Raising a lower bound with many small moment matrices: one C–H σ bond and one Li–C σ bond of methyllithium with its C–H5 bond stretched to 1.30 Å

Methyllithium (CH₃Li, SMILES [Li]C), with its C–H5 bond stretched from 1.09 to 1.30 Å. Bond lengths in Å: Li–C 1.92. We keep 4 electrons in 4 atom-centred combinations of RHF/cc-pVDZ orbitals, and freeze the other 8. They are 1 = sp(C→H5), 2 = s(H5), 3 = sp(Li→C), 4 = sp(C→Li).

Let a_p and b_p remove an up and a down electron from orbital p, and E_pq = a_p†a_q + b_p†b_q. Then H = Σ h_pq E_pq + ½ Σ (pq|rs) (E_pq E_rs − δ_qr E_ps) is defined by these rounded integrals, with h_pq = h_qp and (pq|rs) = (qp|rs) = (rs|pq). Any others are set to zero. That can drop small repulsion integrals, apart from their mean field, which we add to h. With that and the rounding, this H is only a model of the active space. Energies are in millihartree.
h11 = −1684, h22 = −1364, h33 = −812, h44 = −1647, h12 = −273, h13 = −50, h14 = −132, h23 = −78, h24 = −36, h34 = −175
(11|11) = 724, (11|22) = 433, (11|33) = 255, (11|44) = 543, (22|22) = 753, (22|33) = 208, (22|44) = 314, (33|33) = 249, (33|44) = 279, (44|44) = 626
(12|12) = 12, (13|13) = 6, (14|14) = 50, (23|23) = 3, (24|24) = 5, (34|34) = 13
(11|12) = −11, (11|13) = 22, (11|14) = 31, (11|24) = 15, (22|12) = 6, (22|13) = 23, (22|14) = 22, (22|23) = 2, (22|34) = 4, (33|12) = −2, (33|14) = 5, (33|23) = −3, (33|24) = 6, (33|34) = 24, (44|12) = −22, (44|13) = 10, (44|14) = 18, (44|23) = −4, (44|24) = 21, (44|34) = 15
(12|14) = 5, (12|23) = 2, (12|24) = −2, (12|34) = 2, (13|14) = 3, (13|23) = 2, (14|23) = 3, (14|24) = −4, (14|34) = 3

E₀ is the lowest energy of this finite-basis H for N↑ = 2 up and N↓ = 2 down electrons. Write u_p = a_p†a_p and d_p = b_p†b_p for the occupations. ⟨H⟩ is linear in the moments, the expectation values of normal-ordered products, which make up the reduced density matrices (RDMs). As H is real, we can take the state to be real, so that a product and its adjoint have the same moment. We also average every state over exchanging up and down, so that ⟨d1⟩ = ⟨u1⟩ and so on. Minimizing ⟨H⟩ over all values of the moments that meet a chosen set of necessary conditions is a semidefinite program, and gives a lower bound (the variational 2-RDM method, or bootstrap).

The N-representability conditions that we impose are:
- Sum rules: ⟨(N↑ − 2)X⟩ = ⟨(N↓ − 2)X⟩ = 0, where X is 1, a_p†a_q or b_p†b_q.
- The square O†O has ⟨O†O⟩ ≥ 0 for every real combination O of the operators in a chosen basis, so that their moment matrix ⟨A†B⟩ is positive semidefinite. It has a block for each way of changing N↑ and N↓, up to exchanging them: a†a (with b†b and 1), a†b, aa, ba, a†a†, a†b†, a and a†. Complete blocks give the P (pair), Q (hole pair) and G (particle–hole) conditions.

For a cubic operator O, the three-body terms cancel in the anticommutator {O†, O} = O†O + OO†, which we take as its square. So ⟨{O†, O}⟩ ≥ 0 is one more condition on the same moments (Erdahl). Cubic operators in the basis get blocks of their own, with entries ⟨{A†, B}⟩. The blocks are a†aa (with b†ba) and b†aa, which if complete give the T2 condition, and aaa and baa, which give T1.

This H is small enough to diagonalize, so we do that first. To make a trial state, we take the main kets of the exact lowest state, and optimize and round their amplitudes. This trial state, which we don't normalize, gives an upper bound. In its kets, pq creates the singlet pair a_p†b_q† + a_q†b_p†, and pp creates a_p†b_p†.
ψ = 500|12 44⟩ + 413|22 44⟩ + 375|11 44⟩ + 275|12 34⟩ + 229|11 34⟩ + 189|22 34⟩ + 89|12 33⟩ + 86|11 33⟩ + 53|22 33⟩ + 50|13 44⟩ + 43|23 44⟩ − 26|14 33⟩ − 21|11 22⟩ − 21|24 33⟩ − 17|11 24⟩ − 15|11 23⟩ + 12|14 23⟩ + 5|14 22⟩ + 4|13 22⟩
Its energy is U ≈ −4285.337, and its correlation energy, counted from the determinant of its most occupied natural orbitals, is 26. The orbitals hold 1.00, 0.99, 0.40 and 1.60 electrons, each rounded separately. By the gap we mean U minus the lower bound, and by a gain or loss a rise or fall of the lower bound. We also use E₀ to judge our progress and decide when to stop.

We start with every linear and quadratic operator in the basis. The bound is then −4286.251.

Small matrices are cheaper than large ones, so instead of enlarging that basis we now choose small sets of operators of one type, and require each set's own moment matrix to be positive semidefinite. Sets may overlap. A step can start a new set, extend one, or merge two, and its cost is the number of new entries below the diagonal. At each step we look for moves that would rule out the current minimizer, and shortlist them by cheap estimates that use ψ. We try each candidate by solving again, and keep the one that gains most for its cost. Those that we show or work through are picked afterwards: the best of each sort of move, and a random sample of the others. Choices are made before rounding, and ties or very near ties are broken arbitrarily. Gains, losses and computed bounds follow from the rounded gaps, so a very small gain or loss shows as zero. Moments, matrix entries, weights and other diagnostics are each rounded from unrounded values, so they can disagree in the last digits, or show as zero when small. Numbers are computed in floating point unless they are called proved. Proved bounds are rounded outwards, and the windows between them come from the printed numbers, as do percentages. By the minimizer we mean the optimal moments, taken near their analytic centre if they aren't unique.

Steps 1 and 2, showing only what we keep:
step | gap | choice | cost | gain
1 | 0.914 | start {b1†a3a2, b2†a3a1, b2†a4a1, b2†a4a2} | 6 | 0.180
2 | 0.734 | add b3†a4a2 to {b1†a3a2, b2†a3a1, b2†a4a1, b2†a4a2} | 4 | 0.096

The dual solution is a certificate: it writes ⟨H⟩ as the bound plus nonnegative terms, such as weighted squares. A term's slack is its value in ψ, so the slacks add up to the gap and show where the bound, or ψ, falls short. In a tight certificate, an operator's square can therefore have a large weight only if the operator nearly annihilates ψ. A certificate's split into squares isn't unique, so squares that we quote in different places can come from different splits.

Step 3. The gap is 0.638. We try 17 candidates, and show 5.
Slack in each block or other part of the certificate, leaving out any that rounds to zero: a†a 0.44, a†b 0.05, ba 0.06, a†b† 0.04, b†aa 0.05.
candidate | a violated O | ⟨{O†, O}⟩ | in ψ | cost | gain
add b1†a4a1 to {b1†a3a2, b2†a3a1, b2†a4a1, b2†a4a2, b3†a4a2} | b2†a3a1 + 0.65 b1†a4a1 + 0.5 b2†a4a1 + 0.4 b1†a3a2 + 0.1 b3†a4a2 | −0.0015 | 0.00053 | 5 | 0.107
add b2†a2a1 to {b1†a3a2, b2†a3a1, b2†a4a1, b2†a4a2, b3†a4a2} | b2†a3a1 − 0.9 b2†a2a1 − 0.6 b2†a4a2 + 0.58 b1†a3a2 + 0.42 b2†a4a1 + 0.05 b3†a4a2 | −0.00024 | 0.00034 | 5 | 0.002
add b4†a2a1 to {b1†a3a2, b2†a3a1, b2†a4a1, b2†a4a2, b3†a4a2} | (no short one found with round coefficients and a sizeable violation) | – | – | 5 | 0.003
start {b1†a4a1, b1†a3a2, b1†a4a2, b2†a3a1} | b2†a3a1 + 0.6 b1†a4a1 + 0.43 b1†a3a2 − 0.4 b1†a4a2 | −0.00027 | 0.0018 | 6 | 0.002
start {b1†a4a2, b2†a3a1, b2†a3a2, b4†a4a3} | b4†a4a3 − 0.56 b2†a3a2 − 0.5 b1†a4a2 − 0.4 b2†a3a1 | −0.0011 | 0.0011 | 6 | 0.029
We add b1†a4a1 to {b1†a3a2, b2†a3a1, b2†a4a1, b2†a4a2, b3†a4a2}.

Step 4. The gap is 0.531. We try 14 candidates, and show 7.
Terms with most slack, taking at most one from each block: the square of u2 + d2 + u1 − 1.98 + … with weight 97 has 0.17; the square of b2†a3a1 + 0.53 b1†a3a2 + 0.38 b2†a4a1 − 0.36 b2†a4a2 + … with weight 370 has 0.05; the square of a1†b1 − 0.59 a1†b2 + 0.36 a2†b1 + 0.27 a2†b2 + … with weight 151 has 0.044.
The minimizer has ⟨a1†b2†b3a2⟩ = 0.0173 (0.0161 in ψ; coefficient 8 in ⟨H⟩, counting every term with this moment) and ⟨d1a2†a4⟩ = −0.0187 (−0.0194 in ψ; coefficient 60 in ⟨H⟩). For A = b1†a4a3, B = b2†a3a1, C = b1†a3a2 and D = b2†a4a2,
⟨{A†, A}⟩ = ⟨u1⟩ − ⟨u1d3⟩ − ⟨u1d4⟩ + ⟨u3u4⟩ = 0.002452
⟨{A†, B}⟩ = ⟨a1†b1†b4a2⟩ = −0.001984, ⟨{B†, B}⟩ = ⟨u2⟩ + ⟨u1u3⟩ − ⟨u1d2⟩ − ⟨u2d3⟩ = 0.20220
⟨{A†, C}⟩ = ⟨d1a2†a4⟩ − ⟨u3a2†a4⟩ = 0.000926, ⟨{B†, C}⟩ = −⟨a1†b1†b2a2⟩ = −0.18613, ⟨{C†, C}⟩ = ⟨u1⟩ − ⟨u1d2⟩ − ⟨u1d3⟩ + ⟨u2u3⟩ = 0.17521
⟨{A†, D}⟩ = −⟨a1†b2†b3a2⟩ = −0.01731, ⟨{B†, D}⟩ = ⟨a1†a3†a4a2⟩ = 0.20012, ⟨{C†, D}⟩ = −⟨a1†b4†b3a2⟩ = −0.17250, ⟨{D†, D}⟩ = ⟨u2⟩ + ⟨u2u4⟩ − ⟨u2d2⟩ − ⟨u2d4⟩ = 0.3035
So O = A − 0.44B − 0.3C + 0.18D has ⟨{O†, O}⟩ = −0.000048, against 0.00048 in ψ.
candidate | a violated O | ⟨{O†, O}⟩ | in ψ | cost | gain
add b1†a2a1 to {b1†a4a1, b1†a3a2, b2†a3a1, b2†a4a1, b2†a4a2, b3†a4a2} | b1†a2a1 + 0.45 b2†a3a1 + 0.26 b1†a3a2 − 0.12 b2†a4a2 | −0.00020 | 0.00041 | 6 | 0.017
add b1†a3a1 to {b1†a4a1, b1†a3a2, b2†a3a1, b2†a4a1, b2†a4a2, b3†a4a2} | b2†a3a1 − 0.74 b2†a4a2 + 0.42 b1†a3a2 + 0.27 b2†a4a1 − 0.18 b1†a4a1 − 0.12 b1†a3a1 | −0.00012 | 0.00020 | 6 | 0.009
add b1†a4a3 to {b1†a4a1, b1†a3a2, b2†a3a1, b2†a4a1, b2†a4a2, b3†a4a2} | b1†a4a3 − 0.87 b2†a3a1 + 0.5 b2†a4a2 − 0.45 b1†a3a2 − 0.23 b2†a4a1 | −0.00029 | 0.00049 | 6 | 0.012
add b2†a2a1 to {b1†a4a1, b1†a3a2, b2†a3a1, b2†a4a1, b2†a4a2, b3†a4a2} | b2†a2a1 − 0.8 b2†a3a1 + 0.5 b2†a4a2 − 0.49 b1†a3a2 − 0.35 b2†a4a1 − 0.04 b3†a4a2 | −0.00031 | 0.00039 | 6 | 0.004
add b2†a3a2 to {b1†a4a1, b1†a3a2, b2†a3a1, b2†a4a1, b2†a4a2, b3†a4a2} | b2†a4a2 + 0.85 b1†a4a1 − 0.21 b2†a3a1 − 0.11 b2†a3a2 + 0.09 b3†a4a2 | −0.000066 | 0.00010 | 6 | 0.002
add b2†a4a3 to {b1†a4a1, b1†a3a2, b2†a3a1, b2†a4a1, b2†a4a2, b3†a4a2} | b2†a4a3 + 0.86 b2†a3a1 − 0.54 b2†a4a2 + 0.44 b1†a3a2 + 0.3 b2†a4a1 | −0.00032 | 0.00082 | 6 | 0.018
start {b1†a2a1, b2†a2a1, b2†a4a3, b3†a3a2} | b2†a2a1 − 0.9 b1†a2a1 + 0.5 b2†a4a3 + 0.05 b3†a3a2 | −0.00042 | 0.00050 | 6 | 0.034
We start {b1†a2a1, b2†a2a1, b2†a4a3, b3†a3a2}.

Step 5. The gap is 0.497. We try 19 candidates, and show 8.
candidate | a violated O | ⟨{O†, O}⟩ | in ψ | cost | gain
add b1†a3a1 to {b1†a2a1, b2†a2a1, b2†a4a3, b3†a3a2} | b1†a2a1 − 0.4 b2†a2a1 + 0.06 b1†a3a1 − 0.03 b3†a3a2 | −0.000065 | 0.00013 | 4 | 0.016
add b2†a3a1 to {b1†a2a1, b2†a2a1, b2†a4a3, b3†a3a2} | b1†a2a1 − 0.7 b2†a4a3 + 0.13 b2†a3a1 − 0.05 b3†a3a2 | −0.00011 | 0.00017 | 4 | 0.015
add b3†a3a1 to {b1†a2a1, b2†a2a1, b2†a4a3, b3†a3a2} | b2†a2a1 − 0.9 b1†a2a1 + 0.6 b2†a4a3 − 0.05 b3†a3a1 + 0.05 b3†a3a2 | −0.00038 | 0.00031 | 4 | 0.054
add b3†a4a1 to {b1†a2a1, b2†a2a1, b2†a4a3, b3†a3a2} | b2†a2a1 − 0.9 b1†a2a1 + 0.5 b2†a4a3 + 0.1 b3†a3a2 − 0.05 b3†a4a1 | −0.00035 | 0.00024 | 4 | 0.051
add b3†a4a2 to {b1†a2a1, b2†a2a1, b2†a4a3, b3†a3a2} | b2†a2a1 − 0.9 b1†a2a1 + 0.5 b2†a4a3 + 0.07 b3†a3a2 − 0.03 b3†a4a2 | −0.00026 | 0.00031 | 4 | 0.041
add b4†a2a1 to {b1†a2a1, b2†a2a1, b2†a4a3, b3†a3a2} | b2†a2a1 − 0.9 b1†a2a1 + 0.4 b2†a4a3 + 0.4 b4†a2a1 | −0.00035 | 0.00030 | 4 | 0.036
add b4†a3a2 to {b1†a2a1, b2†a2a1, b2†a4a3, b3†a3a2} | b2†a2a1 − 0.8 b1†a2a1 + 0.5 b2†a4a3 + 0.04 b4†a3a2 | −0.000091 | 0.00038 | 4 | 0.021
start {b1†a3a1, b1†a4a2, b2†a4a3, b4†a4a3} | b2†a4a3 − 0.5 b4†a4a3 + 0.17 b1†a4a2 − 0.1 b1†a3a1 | −0.00025 | 0.00029 | 6 | 0.017
We add b3†a3a1 to {b1†a2a1, b2†a2a1, b2†a4a3, b3†a3a2}.

Step 6. The gap is 0.443. We try 18 candidates, and show 7.
Slack by part: a†a 0.266, a†b 0.008, aa 0.003, ba 0.043, a†a† 0.003, a†b† 0.030, b†aa 0.090.
The minimizer has ⟨u3d4⟩ = 0.1823 (0.1812 in ψ) and ⟨a1†b3†b1a3⟩ = 0.0074 (0.0069 in ψ; coefficient 12 in ⟨H⟩). For A = b1†a4a1, B = b2†a4a2 and C = b3†a4a3,
⟨{A†, A}⟩ = ⟨u1⟩ + ⟨u1u4⟩ − ⟨u1d1⟩ − ⟨u1d4⟩ = 0.31459
⟨{A†, B}⟩ = −⟨a1†b2†b1a2⟩ = −0.30660, ⟨{B†, B}⟩ = ⟨u2⟩ + ⟨u2u4⟩ − ⟨u2d2⟩ − ⟨u2d4⟩ = 0.30245
⟨{A†, C}⟩ = −⟨a1†b3†b1a3⟩ = −0.00744, ⟨{B†, C}⟩ = −⟨a2†b3†b2a3⟩ = 0.00333, ⟨{C†, C}⟩ = ⟨u3⟩ + ⟨u3u4⟩ − ⟨u3d3⟩ − ⟨u3d4⟩ = 0.00411
So O = A + B + C has ⟨{O†, O}⟩ = −0.00027, against 0 in ψ.
candidate | a violated O | ⟨{O†, O}⟩ | in ψ | cost | gain
merge {b1†a4a1, b1†a3a2, b2†a3a1, b2†a4a1, b2†a4a2, b3†a4a2} and {b1†a2a1, b2†a2a1, b2†a4a3, b3†a3a1, b3†a3a2} | b2†a4a3 − 0.4 b1†a2a1 + 0.1 b2†a2a1 − 0.09 b2†a4a2 − 0.04 b3†a3a1 + 0.03 b3†a3a2 | −0.00012 | 0.00019 | 30 | 0.103
add b1†a3a1 to {b1†a4a1, b1†a3a2, b2†a3a1, b2†a4a1, b2†a4a2, b3†a4a2} | b2†a4a2 + 0.82 b1†a4a1 − 0.25 b2†a3a1 + 0.13 b1†a3a1 + 0.1 b3†a4a2 | −0.00011 | 0.00012 | 6 | 0.009
add b1†a4a2 to {b1†a4a1, b1†a3a2, b2†a3a1, b2†a4a1, b2†a4a2, b3†a4a2} | b1†a4a1 + b2†a4a2 + 0.25 b2†a4a1 + 0.24 b1†a4a2 + 0.13 b3†a4a2 | −0.00018 | 0.00018 | 6 | 0.007
add b2†a3a2 to {b1†a4a1, b1†a3a2, b2†a3a1, b2†a4a1, b2†a4a2, b3†a4a2} | b2†a4a2 + 0.85 b1†a4a1 − 0.2 b2†a3a1 − 0.1 b2†a3a2 + 0.09 b3†a4a2 | −0.00011 | 0.000091 | 6 | 0.005
add b2†a4a3 to {b1†a4a1, b1†a3a2, b2†a3a1, b2†a4a1, b2†a4a2, b3†a4a2} | b2†a4a3 + 0.8 b2†a3a1 − 0.48 b2†a4a2 + 0.45 b1†a3a2 + 0.24 b2†a4a1 | −0.00031 | 0.00074 | 6 | 0.013
add b3†a4a3 to {b1†a4a1, b1†a3a2, b2†a3a1, b2†a4a1, b2†a4a2, b3†a4a2} | b1†a4a1 + b2†a4a2 + b3†a4a3 | −0.00027 | 0 | 6 | 0.007
add b4†a3a2 to {b1†a2a1, b2†a2a1, b2†a4a3, b3†a3a1, b3†a3a2} | b1†a2a1 − 0.9 b2†a2a1 − 0.6 b2†a4a3 + 0.16 b3†a3a1 − 0.14 b3†a3a2 + 0.12 b4†a3a2 | −0.00028 | 0.00012 | 5 | 0.025
We add b4†a3a2 to {b1†a2a1, b2†a2a1, b2†a4a3, b3†a3a1, b3†a3a2}.

Step 7. The gap is 0.418. We try 20 candidates, and show 7.
The minimizer has ⟨d4a2†a4⟩ = −0.0246 (−0.0238 in ψ; coefficient 84 in ⟨H⟩) and ⟨u3d4⟩ = 0.1823 (0.1812 in ψ). For A = b2†a4a3, B = b4†a4a3, C = b1†a4a2 and D = b1†a3a1,
⟨{A†, A}⟩ = ⟨u2⟩ − ⟨u2d3⟩ − ⟨u2d4⟩ + ⟨u3u4⟩ = 0.00266
⟨{A†, B}⟩ = ⟨a2†a4⟩ − ⟨d3a2†a4⟩ − ⟨d4a2†a4⟩ = 0.00076, ⟨{B†, B}⟩ = ⟨u4⟩ + ⟨u3u4⟩ − ⟨u3d4⟩ − ⟨u4d4⟩ = 0.00124
⟨{A†, C}⟩ = −⟨a1†b3†b2a2⟩ = −0.01863, ⟨{B†, C}⟩ = −⟨a1†b3†b2a4⟩ = −0.00313, ⟨{C†, C}⟩ = ⟨u1⟩ − ⟨u1d2⟩ − ⟨u1d4⟩ + ⟨u2u4⟩ = 0.2039
⟨{A†, D}⟩ = ⟨a1†b2†b1a4⟩ = −0.00883, ⟨{B†, D}⟩ = ⟨a1†b4†b1a4⟩ = −0.0044, ⟨{C†, D}⟩ = ⟨a1†a3†a4a2⟩ = 0.1999, ⟨{D†, D}⟩ = ⟨u1⟩ + ⟨u1u3⟩ − ⟨u1d1⟩ − ⟨u1d3⟩ = 0.301
So O = A − 0.5B + 0.18C − 0.1D has ⟨{O†, O}⟩ = −0.00019, against 0.00027 in ψ.
candidate | a violated O | ⟨{O†, O}⟩ | in ψ | cost | gain
add b1†a4a2 to {b1†a4a1, b1†a3a2, b2†a3a1, b2†a4a1, b2†a4a2, b3†a4a2} | b1†a4a1 + b2†a4a2 + 0.28 b2†a4a1 + 0.26 b1†a4a2 + 0.13 b3†a4a2 | −0.00025 | 0.00019 | 6 | 0.009
add b2†a3a2 to {b1†a4a1, b1†a3a2, b2†a3a1, b2†a4a1, b2†a4a2, b3†a4a2} | b2†a4a2 + 0.84 b1†a4a1 − 0.22 b2†a3a1 − 0.11 b2†a3a2 + 0.09 b3†a4a2 | −0.00013 | 0.00010 | 6 | 0.006
add b1†a4a1 to {b1†a2a1, b2†a2a1, b2†a4a3, b3†a3a1, b3†a3a2, b4†a3a2} | b2†a4a3 − 0.5 b1†a2a1 − 0.1 b3†a3a1 + 0.1 b3†a3a2 + 0.09 b1†a4a1 − 0.07 b4†a3a2 | −0.00019 | 0.000080 | 6 | 0.022
add b1†a4a2 to {b1†a2a1, b2†a2a1, b2†a4a3, b3†a3a1, b3†a3a2, b4†a3a2} | b2†a4a3 + 0.3 b2†a2a1 − 0.15 b3†a3a1 + 0.12 b3†a3a2 − 0.11 b4†a3a2 + 0.1 b1†a4a2 | −0.00030 | 0.000086 | 6 | 0.074
add b2†a3a1 to {b1†a2a1, b2†a2a1, b2†a4a3, b3†a3a1, b3†a3a2, b4†a3a2} | (no short one found with round coefficients and a sizeable violation) | – | – | 6 | 0.008
add b2†a4a2 to {b1†a2a1, b2†a2a1, b2†a4a3, b3†a3a1, b3†a3a2, b4†a3a2} | b2†a4a3 − 0.4 b1†a2a1 − 0.1 b3†a3a1 − 0.09 b2†a4a2 + 0.09 b3†a3a2 − 0.07 b4†a3a2 | −0.00020 | 0.000078 | 6 | 0.022
start {b1†a3a1, b1†a4a2, b2†a4a3, b4†a4a3} | b2†a4a3 − 0.5 b4†a4a3 + 0.18 b1†a4a2 − 0.1 b1†a3a1 | −0.00019 | 0.00027 | 6 | 0.010
We add b1†a4a2 to {b1†a2a1, b2†a2a1, b2†a4a3, b3†a3a1, b3†a3a2, b4†a3a2}.

Step 8. The gap is 0.344. We try 18 candidates, and show 6.
Terms with most slack: the square of u3 + d3 + 0.96 u2 − 1.59 + … with weight 104 has 0.07; the square of b2†a3a1 + 0.54 b1†a3a2 − 0.38 b2†a4a2 + 0.37 b2†a4a1 + … with weight 347 has 0.045; the square of a4†b4 − 0.97 a1†b1 + 0.89 a1†b2 − 0.83 a4†b3 + … with weight 24 has 0.029.
The minimizer has ⟨u1d3⟩ = 0.1127 (0.1117 in ψ) and ⟨a2†b4†b2a4⟩ = 0.00589 (0.00557 in ψ; coefficient 10 in ⟨H⟩). For A = b3†a3a1, B = b4†a4a1 and C = b2†a2a1,
⟨{A†, A}⟩ = ⟨u3⟩ + ⟨u1u3⟩ − ⟨u1d3⟩ − ⟨u3d3⟩ = 0.17307
⟨{A†, B}⟩ = −⟨a3†b4†b3a4⟩ = −0.177499, ⟨{B†, B}⟩ = ⟨u4⟩ + ⟨u1u4⟩ − ⟨u1d4⟩ − ⟨u4d4⟩ = 0.18417
⟨{A†, C}⟩ = −⟨a2†b3†b2a3⟩ = 0.003458, ⟨{B†, C}⟩ = −⟨a2†b4†b2a4⟩ = −0.005891, ⟨{C†, C}⟩ = ⟨u2⟩ + ⟨u1u2⟩ − ⟨u1d2⟩ − ⟨u2d2⟩ = 0.00248
So O = A + B + 0.9C has ⟨{O†, O}⟩ = −0.00013, against 0.000023 in ψ.
candidate | a violated O | ⟨{O†, O}⟩ | in ψ | cost | gain
add b1†a3a1 to {b1†a2a1, b1†a4a2, b2†a2a1, b2†a4a3, b3†a3a1, b3†a3a2, b4†a3a2} | b2†a4a3 − 0.5 b2†a2a1 + 0.26 b1†a4a2 − 0.17 b1†a3a1 + 0.04 b3†a3a2 | −0.00015 | 0.00015 | 7 | 0.018
add b3†a4a2 to {b1†a2a1, b1†a4a2, b2†a2a1, b2†a4a3, b3†a3a1, b3†a3a2, b4†a3a2} | b2†a4a3 + 0.6 b2†a2a1 − 0.27 b3†a3a1 + 0.2 b3†a4a2 + 0.1 b1†a4a2 − 0.1 b3†a3a2 | −0.00020 | 0.000074 | 7 | 0.025
add b4†a3a1 to {b1†a2a1, b1†a4a2, b2†a2a1, b2†a4a3, b3†a3a1, b3†a3a2, b4†a3a2} | b2†a4a3 + 0.7 b1†a2a1 − 0.2 b4†a3a1 + 0.12 b1†a4a2 − 0.12 b4†a3a2 − 0.1 b3†a3a2 | −0.00025 | 0.00016 | 7 | 0.046
add b4†a4a1 to {b1†a2a1, b1†a4a2, b2†a2a1, b2†a4a3, b3†a3a1, b3†a3a2, b4†a3a2} | b2†a4a3 − 0.6 b3†a3a1 − 0.48 b4†a4a1 + 0.1 b1†a4a2 + 0.1 b3†a3a2 − 0.08 b4†a3a2 | −0.00027 | 0.000083 | 7 | 0.016
add b4†a4a2 to {b1†a2a1, b1†a4a2, b2†a2a1, b2†a4a3, b3†a3a1, b3†a3a2, b4†a3a2} | b2†a2a1 − 0.73 b4†a4a2 − 0.7 b3†a3a2 − 0.6 b1†a2a1 − 0.08 b1†a4a2 | −0.00029 | 0.00043 | 7 | 0.013
start {b1†a3a1, b1†a4a2, b2†a3a1, b4†a4a3} | b4†a4a3 + 0.7 b1†a3a1 − 0.68 b1†a4a2 − 0.5 b2†a3a1 | −0.00042 | 0.0013 | 6 | 0.004
We add b4†a3a1 to {b1†a2a1, b1†a4a2, b2†a2a1, b2†a4a3, b3†a3a1, b3†a3a2, b4†a3a2}.

Step 9. The gap is 0.298. We try 18 candidates, and show 6.
candidate | a violated O | ⟨{O†, O}⟩ | in ψ | cost | gain
add b1†a2a1 to {b1†a4a1, b1†a3a2, b2†a3a1, b2†a4a1, b2†a4a2, b3†a4a2} | b2†a4a2 + 0.94 b1†a4a1 − 0.7 b1†a2a1 + 0.11 b1†a3a2 + 0.1 b3†a4a2 | −0.00021 | 0.00022 | 6 | 0.008
add b1†a3a1 to {b1†a4a1, b1†a3a2, b2†a3a1, b2†a4a1, b2†a4a2, b3†a4a2} | b2†a4a2 + 0.83 b1†a4a1 − 0.24 b2†a3a1 + 0.12 b1†a3a1 + 0.09 b3†a4a2 | −0.00011 | 0.000067 | 6 | 0.013
add b1†a4a1 to {b1†a2a1, b1†a4a2, b2†a2a1, b2†a4a3, b3†a3a1, b3†a3a2, b4†a3a1, b4†a3a2} | b2†a2a1 − 0.8 b1†a2a1 + 0.16 b3†a3a2 − 0.12 b3†a3a1 + 0.12 b4†a3a1 − 0.05 b1†a4a1 | −0.000088 | 0.00011 | 8 | 0.007
add b1†a4a3 to {b1†a2a1, b1†a4a2, b2†a2a1, b2†a4a3, b3†a3a1, b3†a3a2, b4†a3a1, b4†a3a2} | b1†a4a3 − 0.13 b4†a3a1 − 0.11 b1†a4a2 − 0.1 b3†a3a2 − 0.1 b4†a3a2 | −0.00024 | 0.000062 | 8 | 0.036
add b2†a3a2 to {b1†a2a1, b1†a4a2, b2†a2a1, b2†a4a3, b3†a3a1, b3†a3a2, b4†a3a1, b4†a3a2} | b2†a2a1 − 0.7 b2†a4a3 − 0.26 b1†a4a2 − 0.2 b2†a3a2 − 0.05 b3†a3a1 + 0.04 b4†a3a1 | −0.00011 | 0.00011 | 8 | 0.014
add b3†a4a2 to {b1†a2a1, b1†a4a2, b2†a2a1, b2†a4a3, b3†a3a1, b3†a3a2, b4†a3a1, b4†a3a2} | b3†a4a2 − 0.8 b3†a3a1 − 0.79 b3†a3a2 + 0.7 b2†a2a1 + 0.64 b4†a3a2 + 0.38 b4†a3a1 | −0.00030 | 0.00066 | 8 | 0.009
We add b1†a4a3 to {b1†a2a1, b1†a4a2, b2†a2a1, b2†a4a3, b3†a3a1, b3†a3a2, b4†a3a1, b4†a3a2}.

Step 10. The gap is 0.262. We try 19 candidates, and show 9.
For A = b2a2a1, B = b1a4a2, C = b2a4a1 and D = b1a3a1,
⟨{A†, A}⟩ = 1 − ⟨u1⟩ − 2⟨u2⟩ + ⟨u1u2⟩ + ⟨u1d2⟩ + ⟨u2d2⟩ = 0.00284
⟨{A†, B}⟩ = −⟨a1†b2†b1a4⟩ = 0.009105, ⟨{B†, B}⟩ = 1 − ⟨u1⟩ − ⟨u2⟩ − ⟨u4⟩ + ⟨u1d2⟩ + ⟨u1d4⟩ + ⟨u2u4⟩ = 0.30152
⟨{A†, C}⟩ = −⟨a2†a4⟩ + ⟨u1a2†a4⟩ + ⟨d2a2†a4⟩ = 0.010115, ⟨{B†, C}⟩ = ⟨a1†b2†b1a2⟩ = 0.30637, ⟨{C†, C}⟩ = 1 − ⟨u1⟩ − ⟨u2⟩ − ⟨u4⟩ + ⟨u1u4⟩ + ⟨u1d2⟩ + ⟨u2d4⟩ = 0.31230
⟨{A†, D}⟩ = ⟨a1†b3†b2a2⟩ = 0.01858, ⟨{B†, D}⟩ = ⟨a1†a3†a4a2⟩ = 0.20059, ⟨{C†, D}⟩ = ⟨a1†b3†b4a2⟩ = 0.20462, ⟨{D†, D}⟩ = 1 − 2⟨u1⟩ − ⟨u3⟩ + ⟨u1u3⟩ + ⟨u1d1⟩ + ⟨u1d3⟩ = 0.2043
So O = A + 0.71B − 0.62C − 0.17D has ⟨{O†, O}⟩ = −0.00016, against 0.00033 in ψ.
candidate | a violated O | ⟨{O†, O}⟩ | in ψ | cost | gain
merge {b1†a4a1, b1†a3a2, b2†a3a1, b2†a4a1, b2†a4a2, b3†a4a2} and {b1†a2a1, b1†a4a2, b1†a4a3, b2†a2a1, b2†a4a3, b3†a3a1, b3†a3a2, b4†a3a1, b4†a3a2} | (no short one found with round coefficients and a sizeable violation) | – | – | 54 | 0.130
add b1†a2a1 to {b1†a4a1, b1†a3a2, b2†a3a1, b2†a4a1, b2†a4a2, b3†a4a2} | b2†a3a1 − 0.9 b1†a2a1 + 0.66 b1†a3a2 + 0.5 b1†a4a1 + 0.4 b2†a4a1 + 0.1 b3†a4a2 | −0.00046 | 0.000087 | 6 | 0.011
add b1†a3a1 to {b1†a4a1, b1†a3a2, b2†a3a1, b2†a4a1, b2†a4a2, b3†a4a2} | b2†a4a2 + 0.84 b1†a4a1 − 0.22 b2†a3a1 + 0.11 b1†a3a1 + 0.09 b3†a4a2 | −0.000089 | 0.000064 | 6 | 0.008
add b1†a4a3 to {b1†a4a1, b1†a3a2, b2†a3a1, b2†a4a1, b2†a4a2, b3†a4a2} | b1†a4a3 − 0.95 b2†a3a1 + 0.57 b2†a4a2 − 0.45 b1†a3a2 − 0.3 b2†a4a1 | −0.00055 | 0.00043 | 6 | 0.035
add b3†a4a1 to {b1†a4a1, b1†a3a2, b2†a3a1, b2†a4a1, b2†a4a2, b3†a4a2} | b2†a3a1 − 0.56 b2†a4a2 + 0.51 b1†a3a2 + 0.39 b2†a4a1 + 0.04 b3†a4a1 | −0.000060 | 0.00011 | 6 | 0.016
add b4†a4a3 to {b1†a4a1, b1†a3a2, b2†a3a1, b2†a4a1, b2†a4a2, b3†a4a2} | b2†a3a1 − 0.7 b4†a4a3 + 0.6 b1†a3a2 − 0.49 b2†a4a2 + 0.35 b2†a4a1 | −0.00033 | 0.00036 | 6 | 0.009
add b4†a4a2 to {b1†a2a1, b1†a4a2, b1†a4a3, b2†a2a1, b2†a4a3, b3†a3a1, b3†a3a2, b4†a3a1, b4†a3a2} | b1†a2a1 − 0.8 b2†a2a1 + 0.5 b1†a4a3 + 0.3 b4†a4a2 − 0.22 b4†a3a1 + 0.2 b3†a3a1 | −0.00022 | 0.00011 | 9 | 0.015
start {b1†a3a1, b1†a4a2, b2†a3a2, b2†a4a3} | b2†a4a3 − 0.71 b1†a3a1 − 0.62 b2†a3a2 + 0.17 b1†a4a2 | −0.00015 | 0.00033 | 6 | 0.002
start {b2a2a1, b1a3a1, b2a4a1, b1a4a2} | b2a2a1 + 0.71 b1a4a2 − 0.62 b2a4a1 − 0.17 b1a3a1 | −0.00016 | 0.00033 | 6 | 0.002
We add b1†a4a3 to {b1†a4a1, b1†a3a2, b2†a3a1, b2†a4a1, b2†a4a2, b3†a4a2}.

Step 11. The gap is 0.227. We try 18 candidates, and show 7.
Slack by part: a†a 0.105, a†b 0.017, aa 0.004, ba 0.018, a†a† 0.004, a†b† 0.026, b†aa 0.053.
Terms with most slack: the square of u2 + d2 + 0.92 u3 − 1.9 + … with weight 161 has 0.06; the square of b2†a3a1 + 0.53 b1†a3a2 + 0.36 b2†a4a1 − 0.29 b2†a4a2 + … with weight 400 has 0.040; the square of a4†b4† + 0.61 a1†b1† + 0.34 a1†b2† + 0.34 a2†b1† + … with weight 49 has 0.015.
candidate | a violated O | ⟨{O†, O}⟩ | in ψ | cost | gain
merge {b1†a2a1, b1†a4a2, b1†a4a3, b2†a2a1, b2†a4a3, b3†a3a1, b3†a3a2, b4†a3a1, b4†a3a2} and {b1†a4a1, b1†a3a2, b1†a4a3, b2†a3a1, b2†a4a1, b2†a4a2, b3†a4a2} | (no short one found with round coefficients and a sizeable violation) | – | – | 48 | 0.095
add b1†a3a1 to {b1†a2a1, b1†a4a2, b1†a4a3, b2†a2a1, b2†a4a3, b3†a3a1, b3†a3a2, b4†a3a1, b4†a3a2} | b2†a4a3 − 0.8 b1†a2a1 − 0.7 b2†a2a1 + 0.32 b1†a4a2 − 0.28 b1†a3a1 + 0.05 b3†a3a2 | −0.00013 | 0.000069 | 9 | 0.011
add b2†a4a1 to {b1†a2a1, b1†a4a2, b1†a4a3, b2†a2a1, b2†a4a3, b3†a3a1, b3†a3a2, b4†a3a1, b4†a3a2} | (no short one found with round coefficients and a sizeable violation) | – | – | 9 | 0.007
add b2†a3a2 to {b1†a2a1, b1†a4a2, b1†a4a3, b2†a2a1, b2†a4a3, b3†a3a1, b3†a3a2, b4†a3a1, b4†a3a2} | b2†a2a1 − 0.5 b1†a4a3 − 0.15 b2†a3a2 − 0.1 b1†a4a2 − 0.04 b3†a3a1 | −0.000074 | 0.000067 | 9 | 0.009
add b2†a4a2 to {b1†a2a1, b1†a4a2, b1†a4a3, b2†a2a1, b2†a4a3, b3†a3a1, b3†a3a2, b4†a3a1, b4†a3a2} | b2†a2a1 + 0.9 b1†a4a3 − 0.14 b4†a3a2 + 0.12 b2†a4a2 − 0.09 b3†a3a1 − 0.08 b4†a3a1 | −0.00011 | 0.000022 | 9 | 0.011
add b1†a4a2 to {b1†a4a1, b1†a3a2, b1†a4a3, b2†a3a1, b2†a4a1, b2†a4a2, b3†a4a2} | b1†a4a1 + b2†a4a2 + 0.21 b2†a4a1 + 0.2 b1†a4a2 + 0.12 b3†a4a2 | −0.00011 | 0.00014 | 7 | 0.007
add b3†a4a1 to {b1†a4a1, b1†a3a2, b1†a4a3, b2†a3a1, b2†a4a1, b2†a4a2, b3†a4a2} | b2†a3a1 − 0.56 b2†a4a2 + 0.51 b1†a3a2 + 0.39 b2†a4a1 + 0.04 b3†a4a1 | −0.000059 | 0.00011 | 7 | 0.021
We add b3†a4a1 to {b1†a4a1, b1†a3a2, b1†a4a3, b2†a3a1, b2†a4a1, b2†a4a2, b3†a4a2}.

Step 12. The gap is 0.206. We try 20 candidates, and show 5.
candidate | a violated O | ⟨{O†, O}⟩ | in ψ | cost | gain
merge {b1†a2a1, b1†a4a2, b1†a4a3, b2†a2a1, b2†a4a3, b3†a3a1, b3†a3a2, b4†a3a1, b4†a3a2} and {b1†a4a1, b1†a3a2, b1†a4a3, b2†a3a1, b2†a4a1, b2†a4a2, b3†a4a1, b3†a4a2} | (no short one found with round coefficients and a sizeable violation) | – | – | 56 | 0.093
add b1†a4a1 to {b1†a2a1, b1†a4a2, b1†a4a3, b2†a2a1, b2†a4a3, b3†a3a1, b3†a3a2, b4†a3a1, b4†a3a2} | b2†a2a1 + 0.9 b1†a4a3 − 0.15 b4†a3a2 − 0.12 b1†a4a1 − 0.11 b3†a3a1 − 0.08 b4†a3a1 | −0.00016 | 0.000020 | 9 | 0.019
add b2†a4a2 to {b1†a2a1, b1†a4a2, b1†a4a3, b2†a2a1, b2†a4a3, b3†a3a1, b3†a3a2, b4†a3a1, b4†a3a2} | b1†a4a3 + 0.9 b2†a2a1 − 0.15 b3†a3a1 − 0.15 b4†a3a2 + 0.13 b2†a4a2 + 0.1 b3†a3a2 | −0.00010 | 0.00011 | 9 | 0.013
add b4†a4a2 to {b1†a2a1, b1†a4a2, b1†a4a3, b2†a2a1, b2†a4a3, b3†a3a1, b3†a3a2, b4†a3a1, b4†a3a2} | b1†a2a1 − 0.8 b2†a2a1 + 0.5 b1†a4a3 + 0.28 b4†a4a2 − 0.2 b4†a3a1 + 0.18 b3†a3a1 | −0.00014 | 0.000088 | 9 | 0.015
add b1†a4a2 to {b1†a4a1, b1†a3a2, b1†a4a3, b2†a3a1, b2†a4a1, b2†a4a2, b3†a4a1, b3†a4a2} | b1†a4a1 + b2†a4a2 + 0.22 b2†a4a1 + 0.2 b1†a4a2 + 0.12 b3†a4a2 | −0.00014 | 0.00014 | 8 | 0.008
We add b1†a4a1 to {b1†a2a1, b1†a4a2, b1†a4a3, b2†a2a1, b2†a4a3, b3†a3a1, b3†a3a2, b4†a3a1, b4†a3a2}.

Step 13. The gap is 0.187. We try 19 candidates, and show 5.
candidate | a violated O | ⟨{O†, O}⟩ | in ψ | cost | gain
merge {b1†a4a1, b1†a3a2, b1†a4a3, b2†a3a1, b2†a4a1, b2†a4a2, b3†a4a1, b3†a4a2} and {b1†a2a1, b1†a4a1, b1†a4a2, b1†a4a3, b2†a2a1, b2†a4a3, b3†a3a1, b3†a3a2, b4†a3a1, b4†a3a2} | (no short one found with round coefficients and a sizeable violation) | – | – | 48 | 0.074
add b3†a3a1 to {b1†a4a1, b1†a3a2, b1†a4a3, b2†a3a1, b2†a4a1, b2†a4a2, b3†a4a1, b3†a4a2} | b2†a3a1 + 0.54 b1†a3a2 + 0.53 b1†a4a1 + 0.37 b2†a4a1 + 0.06 b3†a3a1 + 0.06 b3†a4a1 | −0.000064 | 0.000063 | 8 | 0.012
add b4†a3a2 to {b1†a4a1, b1†a3a2, b1†a4a3, b2†a3a1, b2†a4a1, b2†a4a2, b3†a4a1, b3†a4a2} | b2†a3a1 + 0.53 b1†a3a2 + 0.52 b1†a4a1 + 0.36 b2†a4a1 + 0.09 b3†a4a1 − 0.034 b4†a3a2 | −0.000059 | 0.000021 | 8 | 0.015
add b3†a4a1 to {b1†a2a1, b1†a4a1, b1†a4a2, b1†a4a3, b2†a2a1, b2†a4a3, b3†a3a1, b3†a3a2, b4†a3a1, b4†a3a2} | b1†a4a3 − 0.62 b3†a3a1 + 0.46 b4†a3a1 + 0.37 b3†a4a1 + 0.14 b3†a3a2 − 0.08 b1†a4a1 | −0.00025 | 0.000094 | 10 | 0.008
add b3†a4a2 to {b1†a2a1, b1†a4a1, b1†a4a2, b1†a4a3, b2†a2a1, b2†a4a3, b3†a3a1, b3†a3a2, b4†a3a1, b4†a3a2} | b2†a4a3 − 0.46 b3†a3a2 + 0.45 b3†a4a2 − 0.33 b3†a3a1 + 0.2 b4†a3a2 + 0.1 b1†a4a1 | −0.00031 | 0.000072 | 10 | 0.007
We add b4†a3a2 to {b1†a4a1, b1†a3a2, b1†a4a3, b2†a3a1, b2†a4a1, b2†a4a2, b3†a4a1, b3†a4a2}.

Step 14. The gap is 0.172. We try 19 candidates, and show 7.
candidate | a violated O | ⟨{O†, O}⟩ | in ψ | cost | gain
merge {b1†a2a1, b1†a4a1, b1†a4a2, b1†a4a3, b2†a2a1, b2†a4a3, b3†a3a1, b3†a3a2, b4†a3a1, b4†a3a2} and {b1†a4a1, b1†a3a2, b1†a4a3, b2†a3a1, b2†a4a1, b2†a4a2, b3†a4a1, b3†a4a2, b4†a3a2} | (no short one found with round coefficients and a sizeable violation) | – | – | 42 | 0.059
add b2†a3a1 to {b1†a2a1, b1†a4a1, b1†a4a2, b1†a4a3, b2†a2a1, b2†a4a3, b3†a3a1, b3†a3a2, b4†a3a1, b4†a3a2} | (no short one found with round coefficients and a sizeable violation) | – | – | 10 | 0.012
add b4†a4a2 to {b1†a2a1, b1†a4a1, b1†a4a2, b1†a4a3, b2†a2a1, b2†a4a3, b3†a3a1, b3†a3a2, b4†a3a1, b4†a3a2} | b1†a4a3 + 0.9 b4†a4a2 + 0.76 b3†a3a2 − 0.15 b4†a3a1 − 0.12 b4†a3a2 − 0.08 b1†a4a1 | −0.00028 | 0.000072 | 10 | 0.016
add b1†a4a2 to {b1†a4a1, b1†a3a2, b1†a4a3, b2†a3a1, b2†a4a1, b2†a4a2, b3†a4a1, b3†a4a2, b4†a3a2} | b2†a4a2 + 0.99 b1†a4a1 + 0.19 b2†a4a1 + 0.18 b1†a4a2 + 0.12 b3†a4a2 | −0.000076 | 0.00013 | 9 | 0.004
add b2†a3a2 to {b1†a4a1, b1†a3a2, b1†a4a3, b2†a3a1, b2†a4a1, b2†a4a2, b3†a4a1, b3†a4a2, b4†a3a2} | (no short one found with round coefficients and a sizeable violation) | – | – | 9 | 0.003
add b3†a3a2 to {b1†a4a1, b1†a3a2, b1†a4a3, b2†a3a1, b2†a4a1, b2†a4a2, b3†a4a1, b3†a4a2, b4†a3a2} | (no short one found with round coefficients and a sizeable violation) | – | – | 9 | 0.013
add b4†a4a3 to {b1†a4a1, b1†a3a2, b1†a4a3, b2†a3a1, b2†a4a1, b2†a4a2, b3†a4a1, b3†a4a2, b4†a3a2} | b4†a4a3 − 0.76 b2†a3a1 − 0.5 b1†a3a2 − 0.3 b1†a4a1 − 0.2 b2†a4a1 + 0.04 b4†a3a2 | −0.00026 | 0.00016 | 9 | 0.007
We add b4†a4a2 to {b1†a2a1, b1†a4a1, b1†a4a2, b1†a4a3, b2†a2a1, b2†a4a3, b3†a3a1, b3†a3a2, b4†a3a1, b4†a3a2}.

Step 15. The gap is 0.156. We try 18 candidates, and show 7.
Slack by part: a†a 0.104, a†b 0.007, aa 0.002, ba 0.009, a†a† 0.002, a†b† 0.021, b†aa 0.011.
Terms with most slack: the square of u2 + d2 + 0.88 u3 − 1.86 + … with weight 169 has 0.064.
For A = b1†a4a1, B = b2†a4a2 and C = b3†a4a3,
⟨{A†, A}⟩ = ⟨u1⟩ + ⟨u1u4⟩ − ⟨u1d1⟩ − ⟨u1d4⟩ = 0.31328
⟨{A†, B}⟩ = −⟨a1†b2†b1a2⟩ = −0.306171, ⟨{B†, B}⟩ = ⟨u2⟩ + ⟨u2u4⟩ − ⟨u2d2⟩ − ⟨u2d4⟩ = 0.30273
⟨{A†, C}⟩ = −⟨a1†b3†b1a3⟩ = −0.007031, ⟨{B†, C}⟩ = −⟨a2†b3†b2a3⟩ = 0.003269, ⟨{C†, C}⟩ = ⟨u3⟩ + ⟨u3u4⟩ − ⟨u3d3⟩ − ⟨u3d4⟩ = 0.00370
So O = A + B + C has ⟨{O†, O}⟩ = −0.00016, against 0 in ψ.
candidate | a violated O | ⟨{O†, O}⟩ | in ψ | cost | gain
merge {b1†a4a1, b1†a3a2, b1†a4a3, b2†a3a1, b2†a4a1, b2†a4a2, b3†a4a1, b3†a4a2, b4†a3a2} and {b1†a2a1, b1†a4a1, b1†a4a2, b1†a4a3, b2†a2a1, b2†a4a3, b3†a3a1, b3†a3a2, b4†a3a1, b4†a3a2, b4†a4a2} | (no short one found with round coefficients and a sizeable violation) | – | – | 48 | 0.048
add b2†a4a3 to {b1†a4a1, b1†a3a2, b1†a4a3, b2†a3a1, b2†a4a1, b2†a4a2, b3†a4a1, b3†a4a2, b4†a3a2} | (no short one found with round coefficients and a sizeable violation) | – | – | 9 | 0.004
add b3†a4a3 to {b1†a4a1, b1†a3a2, b1†a4a3, b2†a3a1, b2†a4a1, b2†a4a2, b3†a4a1, b3†a4a2, b4†a3a2} | b1†a4a1 + b2†a4a2 + b3†a4a3 | −0.00016 | 0 | 9 | 0.004
add b4†a4a3 to {b1†a4a1, b1†a3a2, b1†a4a3, b2†a3a1, b2†a4a1, b2†a4a2, b3†a4a1, b3†a4a2, b4†a3a2} | b4†a4a3 − 0.75 b2†a3a1 − 0.5 b1†a3a2 − 0.3 b1†a4a1 − 0.2 b2†a4a1 + 0.04 b4†a3a2 | −0.00020 | 0.00016 | 9 | 0.006
add b2†a3a1 to {b1†a2a1, b1†a4a1, b1†a4a2, b1†a4a3, b2†a2a1, b2†a4a3, b3†a3a1, b3†a3a2, b4†a3a1, b4†a3a2, b4†a4a2} | b1†a2a1 + 0.17 b2†a3a1 + 0.16 b4†a4a2 − 0.12 b4†a3a1 + 0.1 b3†a3a1 + 0.082 b1†a4a1 | −0.000045 | 0.000019 | 11 | 0.015
add b2†a4a1 to {b1†a2a1, b1†a4a1, b1†a4a2, b1†a4a3, b2†a2a1, b2†a4a3, b3†a3a1, b3†a3a2, b4†a3a1, b4†a3a2, b4†a4a2} | (no short one found with round coefficients and a sizeable violation) | – | – | 11 | 0.012
add b4†a4a3 to {b1†a2a1, b1†a4a1, b1†a4a2, b1†a4a3, b2†a2a1, b2†a4a3, b3†a3a1, b3†a3a2, b4†a3a1, b4†a3a2, b4†a4a2} | b2†a4a3 − 0.6 b1†a4a3 − 0.6 b4†a4a3 + 0.1 b1†a4a2 + 0.06 b1†a4a1 − 0.05 b3†a3a1 | −0.000092 | 0.000047 | 11 | 0.003
We add b2†a3a1 to {b1†a2a1, b1†a4a1, b1†a4a2, b1†a4a3, b2†a2a1, b2†a4a3, b3†a3a1, b3†a3a2, b4†a3a1, b4†a3a2, b4†a4a2}.

Steps 16 to 18, showing only what we keep:
step | gap | choice | cost | gain
16 | 0.141 | merge {b1†a4a1, b1†a3a2, b1†a4a3, b2†a3a1, b2†a4a1, b2†a4a2, b3†a4a1, b3†a4a2, b4†a3a2} and {b1†a2a1, b1†a4a1, b1†a4a2, b1†a4a3, b2†a2a1, b2†a3a1, b2†a4a3, b3†a3a1, b3†a3a2, b4†a3a1, b4†a3a2, b4†a4a2} | 40 | 0.033
17 | 0.108 | add b3†a2a1 to {b1†a2a1, b1†a4a1, b1†a3a2, b1†a4a2, b1†a4a3, b2†a2a1, b2†a3a1, b2†a4a1, b2†a4a2, b2†a4a3, b3†a3a1, b3†a4a1, b3†a3a2, b3†a4a2, b4†a3a1, b4†a3a2, b4†a4a2} | 17 | 0.002
18 | 0.106 | add b1†a3a1 to {b1†a2a1, b1†a4a1, b1†a3a2, b1†a4a2, b1†a4a3, b2†a2a1, b2†a3a1, b2†a4a1, b2†a4a2, b2†a4a3, b3†a2a1, b3†a3a1, b3†a4a1, b3†a3a2, b3†a4a2, b4†a3a1, b4†a3a2, b4†a4a2} | 18 | 0.006

We stop here, because our limited search finds no candidate that gains much for its cost, though a wider one might. We end with 1 set and 171 entries, for which the bound is −4285.437 and the gap is 0.100:
set | loss if removed
b1†a2a1, b1†a3a1, b1†a4a1, b1†a3a2, b1†a4a2, b1†a4a3, b2†a2a1, b2†a3a1, b2†a4a1, b2†a4a2, b2†a4a3, b3†a2a1, b3†a3a1, b3†a4a1, b3†a3a2, b3†a4a2, b4†a3a1, b4†a3a2, b4†a4a2 | 0.814

Completing every cubic block would leave a gap of 0.004.

The sum-of-squares certificate for the conditions that we chose, rounded to rational numbers and verified in exact arithmetic, proves E₀ ≥ −4285.437. These are some of its main squares:
weight | operator | slack
386 | b3†a2a1 − 0.25 b2†a4a2 + 0.23 b2†a4a3 + 0.19 b2†a2a1 + … | 0.001
333 | b1†a2a1 + 0.5 b2†a3a1 + 0.29 b2†a4a3 + 0.23 b2†a4a1 + … | 0.001
236 | b1†a4a2 − 0.59 b1†a3a2 − 0.54 b1†a3a1 − 0.54 b2†a4a3 + … | 0.001
165 | b2†a4a3 − 0.27 b4†a3a1 − 0.24 b2†a3a1 + 0.19 b4†a4a2 + … | 0.001
158 | b2†a2a1 + 0.78 b1†a4a3 − 0.3 b4†a4a2 − 0.29 b3†a3a2 + … | 0.0002
138 | b1†a4a1 + 0.88 b2†a4a2 + 0.43 b3†a3a2 + 0.4 b4†a4a2 + … | 0.0003
To see why b4†a4a2 and b3†a3a2 go together, note that (b4†a4a2)†|12 34⟩ = −(b3†a3a2)†|12 34⟩ and (b4†a4a2)†|14 23⟩ = (b3†a3a2)†|12 34⟩. In ψ, |12 34⟩ and |14 23⟩ have amplitudes 275 and 12, so they cancel in the adjoint of b4†a4a2 + 0.96 b3†a3a2. Its square averages to 0.0024 in ψ, against 0.17 for b4†a4a2 alone.
Note that b2†a4a2|12 44⟩ = −b1†a4a1|12 44⟩. So this ket of ψ is annihilated by b2†a4a2 + b1†a4a1. Its square averages to 0.0037 in ψ, against 0.30 for b2†a4a2 alone.

With the trial state, we have proved −4285.437 ≤ E₀ ≤ −4285.336, a window of 0.101, or 0.39% of ψ's correlation energy. Our earlier diagonalization gave E₀ ≈ −4285.339, so the lower bound is off by 0.098 and the upper by 0.003.